Two electrons in a box with two barriers, in one dimension

Two electrons (ħ = m = 1) move in the continuum between hard walls at x = ±6, in the potential v(x) = χ[−2.5, −1.5] + 0.5χ[1.75, 2.25], where χ is 1 on its interval and 0 elsewhere. They have the softened Coulomb repulsion w(r) = 1/√(r² + 0.0625). E is the lowest singlet, and E′ the lowest triplet.

Bounds, including those on w, one-electron levels and Onsager's cost, are rounded outwards (lower ones down, upper ones up). Tabulated gaps come from the printed numbers.

The lowest one-electron levels are:
orbital | free wavenumber | energy to first order in v | certified at least
1 | (1/12)π | 0.034 + 0.156 | 0.121
2 | (1/6)π | 0.137 + 0.154 | 0.248
3 | (1/4)π | 0.308 + 0.009 | 0.316
4 | (1/3)π | 0.548 + 0.149 | 0.695
5 | (5/12)π | 0.857 + 0.145 | 1.013
Dropping w gives E ≥ 2 × 0.121 = 0.242, and w ≥ w(12) ≥ 0.083 raises that to 0.325.

Onsager: w is positive definite, so the two electrons with countercharges 0.1 and 0.2 at −3.75 and 3 have energy ≥ 0, self-terms included. In place of their repulsion, v gains 0.1w(|x + 3.75|) + 0.2w(|x − 3|), at a cost of ½(2 + 0.1² + 0.2²)w(0) + 0.02w(6.75) ≤ 4.103. The new levels give E ≥ 2 × 0.286 − 4.103 = −3.531, worse than dropping w.

A preliminary trial state gives E ≤ 0.57. Bazley's inequality w ≥ P[P(w + c)⁻¹P]⁻¹P − c holds for any projection P and shift c > 0. If P keeps the orbital products with energy under the cutoff 0.57 + c, all others stay at or above 0.57, and a finite matrix gives the bound. For the orbitals (1,1) alone, ⟨w⟩ ≈ 0.961 would become 1/0.7410 − 0.7 ≈ 0.650 at c = 0.7. The cutoff 1.27 keeps eleven singlets and gives 0.566. The final trial state's main configurations in the first eight orbitals have these uncertified weights.
orbitals | energy | in that matrix's lowest state | in the final trial state
(1,2) | 0.121 + 0.248 = 0.369 | 0.4212 | 0.4209
(1,3) | 0.121 + 0.316 = 0.437 | 0.2868 | 0.2881
(2,2) | 2 × 0.248 = 0.496 | 0.1506 | 0.1514
(1,1) | 2 × 0.121 = 0.242 | 0.1295 | 0.1277
(3,3) | 2 × 0.316 = 0.632 | 0.0065 | 0.0065
(2,3) | 0.248 + 0.316 = 0.564 | 0.0045 | 0.0045
(1,5) | 0.121 + 1.013 = 1.134 | 0.0007 | 0.0007
all others | – | 0.0002 | 0.0002

Rayleigh–Ritz gives upper bounds, and gaps are relative to w's effect, 0.324.
c | cutoff | states | lower | upper | gap | time
0.7 | 1.27 | 11 | 0.56628 | 0.56661 | 0.10% | 30 ms
3 | 3.57 | 36 | 0.566353 | 0.566406 | 0.016% | 30 ms
10 | 10.57 | 116 | 0.566367 | 0.566385 | 0.0056% | 40 ms
So 0.566367 ≤ E ≤ 0.566385. Even without w, the enclosures of the orbital energies would leave a gap of 1.3×10⁻⁵. The trial state has ⟨w⟩ ≈ 0.170 and largest natural occupations 1.186, 0.797, 0.017, under 0.001.

The same method encloses the other state.
state | bound without w | main orbitals and weight | lower | upper | minus E
lowest triplet | 0.369 | (1,2), 79% | 0.566850 | 0.566866 | [0.000465, 0.000499]

Other repulsions give:
w | E | E′ − E
0.1/√(r² + 0.0625) | [0.32590, 0.32593] | [0.06848, 0.06853]
0.25/√(r² + 0.0625) | [0.40590, 0.40594] | [0.02171, 0.02178]
0.5/√(r² + 0.0625) | [0.47357, 0.47360] | [0.00413, 0.00419]
1.5/√(r² + 0.0625) | [0.64802, 0.64804] | [0.00008, 0.00012]